Density-matrix bounds for CHSBr as the orbital space grows

The model geometry is planar Cs, with these bond lengths in Å: C–S 1.60; C–Br 1.89; C–H 1.10. Angles: Br–C–S 126°, H–C–S 125°. H(M) is the Coulomb Hamiltonian of 10 electrons in the 5 highest filled orbitals of restricted Hartree–Fock/cc-pVDZ and the first M − 5 of their MP2 natural virtual orbitals, with 24 inner orbitals (19 a′, 5 a″) kept full. This finite model is defined by its integrals in double precision, and its lower bounds say nothing about the continuum.

Orbitals (Cs labels; main atomic weights; outer means beyond the valence shells):
1 (a′): σ(C–S, C–Br); S 3p 33%, C 2p 26%, Br 4p 25%
2 (a″): π(C–S, C–Br); Br 4p 49%, C 2p 30%
3 (a′): Br 4p
4 (a″): mixed π; Br 4p 46%, S 3p 41%
5 (a′): on S; S 3p 86%, Br 4p 10%
6 (a″): π*(C–S); C 2p 55%, S 3p 38%
7 (a′): σ*(C–S, C–Br); C 2p 41%, Br 4p 22%, non-valence 17%
8 (a′): partly outer
9 (a″), 10 (a′): outer Br d
11 (a′): outer

E(M) is its lowest singlet eigenvalue, in millihartree (mEh) from the Hartree–Fock determinant Φ, at −3008.3331 hartree. How tight are the lower bounds at M = 6, 7, 8, 10 and 11, and does a bound for one space hold in the next?

Energy bounds are rounded outwards (lower ones down, upper ones up), and the tabulated MP2, CCSD and CCSD(T) energies towards E. The gaps and percentages that follow come from the printed numbers, and are rounded up where marked ≤.

⟨H⟩ is linear in the one- and two-electron density matrices (the moments), so its minimum under conditions that every state obeys is a lower bound, here certified in interval arithmetic. The minimizing moments are called the optimum. With annihilators a, occupations n = a†a and their total N, ⟨B†B⟩ ≥ 0 for any linear combination B of monomials aa (D), a†a† (Q) or a†a (G). For aaa (T1) or a†aa (T2), the three-electron terms cancel in ⟨B†B + BB†⟩ ≥ 0. The moments are spin-invariant, and obey the sum rules ⟨X(N − 10)⟩ = ⟨XS_z⟩ = 0 for X = 1 or a†a.

The MP2 occupations of orbitals 6 to 11 are 0.045, 0.022, 0.015, 0.010, 0.010, 0.0096. Full CI gives the trial states Ψ, which are numerically exact.
M | determinants | totally symmetric singlet functions | distinct moments | E ≤
6 | C(6,5)² = 36 | 12 | 201 | −25.1276
7 | C(7,5)² = 441 | 104 | 353 | −40.1913
8 | C(8,5)² = 3,136 | 606 | 583 | −53.7311
10 | C(10,5)² = 63,504 | 9,772 | 1,358 | −77.30
11 | C(11,5)² = 213,444 | 30,632 | 1,969 | −88.77

Lower bounds, each with its gap over the correlation energy −E(M) and its seconds (– was not run):
M | DQ | DQG | DQG+T1 | DQG+T1+T2
6 | −25.1277 (≤ 0.00040%, 0.04) | −25.1277 (≤ 0.00040%, 0.09) | −25.1277 (≤ 0.00040%, 0.2) | −25.1277 (≤ 0.00040%, 0.7)
7 | −103.2 (157%, 0.1) | −41.711 (3.8%, 0.2) | −41.074 (2.2%, 0.4) | −40.2296 (0.095%, 2.5)
8 | −261 (386%, 0.3) | −59.04 (9.9%, 0.4) | −55.98 (4.2%, 0.8) | −53.9098 (0.33%, 5.9)
10 | −947 (1125%, 2.0) | −91.09 (18%, 2.6) | −83.39 (7.9%, 6.3) | –
11 | −1343 (1413%, 4.4) | −107.37 (21%, 5.7) | −98.08 (10%, 14) | –
At M = 6 there are only two holes, for which Q is exact.

At M = 7 (moments are uncertified), the DQG optimum violates T1, for example on orbitals 1 [σ(C–S, C–Br)], 2 [π(C–S, C–Br)], 5 [on S], 6 [π*(C–S)] and 7 [σ*(C–S, C–Br)]. Take B₁ = a₅↓a₅↑a₁↑, B₂ = a₇↑a₆↑a₂↓ and B₃ = a₇↓a₇↑a₁↑, with {B₁†, B₂} = 0 (braces are anticommutators).
rounded mean of | Ψ | DQG
{B₁†, B₁} = n₁↑n₅↑n₅↓ + (1−n₁↑)(1−n₅↑)(1−n₅↓) = 1 − n₁↑ − n₅↑ − n₅↓ + n₁↑n₅↑ + n₁↑n₅↓ + n₅↑n₅↓ | 0.9882 | 0.9880
{B₂†, B₂} = n₂↓n₆↑n₇↑ + (1−n₂↓)(1−n₆↑)(1−n₇↑) | 0.0037 | 0.0052
{B₃†, B₃} = n₁↑n₇↑n₇↓ + (1−n₁↑)(1−n₇↑)(1−n₇↓) | 0.0021 | 0.0013
{B₁†, B₃} = [n₁↑ + (1−n₁↑)]a†₅↑a†₅↓a₇↓a₇↑ = a†₅↑a†₅↓a₇↓a₇↑ | −0.0306 | −0.0379
{B₂†, B₃} = −[n₇↑ + (1−n₇↑)]a†₂↓a†₆↑a₇↓a₁↑ = −a†₂↓a†₆↑a₇↓a₁↑ | −0.0012 | −0.0018
For B = B₁ + 6B₂ + 18B₃, the last column gives ⟨B†B + BB†⟩ = 0.9880 + 36×0.0052 + 324×0.0013 − 36×0.0379 − 216×0.0018 = −0.1568, against 0.4410 in Ψ. Alone, this 3×3 block gives E ≥ −41.636, closing 4.9% of the gap.

At M = 7, the DQG optimum violates T2, for example on orbitals 1 [σ(C–S, C–Br)], 2 [π(C–S, C–Br)], 6 [π*(C–S)] and 7 [σ*(C–S, C–Br)]. Take B₁ = a†₁↓a₆↓a₁↑ and B₂ = a†₂↑a₇↑a₁↑.
rounded mean of | Ψ | DQG
{B₁†, B₁} = n₁↑(1−n₁↓)n₆↓ + (1−n₁↑)n₁↓(1−n₆↓) = n₁↓ − n₁↑n₁↓ + n₁↑n₆↓ − n₁↓n₆↓ | 0.0029 | 0.0021
{B₂†, B₂} = n₁↑(1−n₂↑)n₇↑ + (1−n₁↑)n₂↑(1−n₇↑) | 0.0009 | 0.0001
{B₁†, B₂} = −[n₁↑ + (1−n₁↑)]a†₂↑a†₆↓a₇↑a₁↓ = −a†₂↑a†₆↓a₇↑a₁↓ | −0.0012 | −0.0018
In the last column the cross term's size exceeds the Cauchy–Schwarz limit √(0.0021×0.0001) = 0.0005. For B = B₁ + B₂, ⟨B†B + BB†⟩ = 0.0021 + 0.0001 − 2×0.0018 = −0.0014, against 0.0014 in Ψ. Alone, this 2×2 block gives E ≥ −41.525, closing 12% of the gap.

At M = 8, the DQG optimum violates T1, for example on orbitals 1 [σ(C–S, C–Br)], 5 [on S] and 8 [partly outer]. Take B₁ = a₈↑a₅↓a₁↑ and B₂ = a₈↑a₅↑a₁↓.
rounded mean of | Ψ | DQG
{B₁†, B₁} = n₁↑n₅↓n₈↑ + (1−n₁↑)(1−n₅↓)(1−n₈↑) = 1 − n₁↑ − n₅↓ − n₈↑ + n₁↑n₅↓ + n₁↑n₈↑ + n₅↓n₈↑ | 0.0019 | 0.0001
{B₂†, B₂} = n₁↓n₅↑n₈↑ + (1−n₁↓)(1−n₅↑)(1−n₈↑) | 0.0025 | −0.0002
{B₁†, B₂} = [n₈↑ + (1−n₈↑)]a†₁↑a†₅↓a₅↑a₁↓ = a†₁↑a†₅↓a₅↑a₁↓ | 0.0003 | 0.0016
The last column's −0.0002 for B₂ is already impossible, and the cross term makes it worse. For B = B₁ − B₂, ⟨B†B + BB†⟩ = 0.0001 − 0.0002 − 2×0.0016 = −0.0033, against 0.0038 in Ψ. Alone, this 2×2 block gives E ≥ −58.96, closing 1.5% of the gap.

At M = 8, the DQG optimum violates T2, for example on orbitals 1 [σ(C–S, C–Br)], 5 [on S], 7 [σ*(C–S, C–Br)] and 8 [partly outer]. Take B₁ = a†₅↓a₅↑a₁↑ and B₂ = a†₇↓a₈↑a₅↑.
rounded mean of | Ψ | DQG
{B₁†, B₁} = n₁↑n₅↑(1−n₅↓) + (1−n₁↑)(1−n₅↑)n₅↓ = n₅↓ + n₁↑n₅↑ − n₁↑n₅↓ − n₅↑n₅↓ | 0.0049 | 0.0072
{B₂†, B₂} = n₅↑(1−n₇↓)n₈↑ + (1−n₅↑)n₇↓(1−n₈↑) | 0.0035 | 0.0009
{B₁†, B₂} = −[n₅↑ + (1−n₅↑)]a†₁↑a†₇↓a₈↑a₅↓ = −a†₁↑a†₇↓a₈↑a₅↓ | −0.0028 | −0.0041
In the last column the cross term's size exceeds the Cauchy–Schwarz limit √(0.0072×0.0009) = 0.0025. For B = B₁ + 2B₂, ⟨B†B + BB†⟩ = 0.0072 + 4×0.0009 − 4×0.0041 = −0.0056, against 0.0077 in Ψ. Alone, this 2×2 block gives E ≥ −58.97, closing 1.3% of the gap.

The best bounds enclose the fall in E at each step. The last two columns name the first trial state that lies below the smaller space's lower bound.
step | at least | at most | undercuts DQG | undercuts DQ
6 → 7 | −25.1277 − (−40.1913) = 15.0636 | −25.1276 − (−40.2296) = 15.102 | M = 7 | M = 7
7 → 8 | −40.2296 − (−53.7311) = 13.5015 | −40.1913 − (−53.9098) = 13.7185 | M = 8 | none here
8 → 10 | −53.9098 − (−77.30) = 23.3902 | −53.7311 − (−83.39) = 29.6589 | M = 10 | none here
10 → 11 | −83.39 − (−88.77) = 5.38 | −77.30 − (−98.08) = 20.78 | none here | none here
So a bound does not carry over: the best one for M = 6, 7, 8 or 10 is provably false in the next space.

Floating-point approximations, and the side of E(M) on which the bounds put them:
M | MP2 | CCSD | CCSD(T)
6 | −13.6 above | −25.1276 undecided | −25.1276 undecided
7 | −28.6 above | −39.71 above | −40.033 above
8 | −42.5 above | −53.04 above | −53.46 above
10 | −62.3 above | −76.52 above | −77.00 above
11 | −72.3 above | −87.87 above | −88.39 above
With all 35 virtual orbitals, MP2 gives −172.0.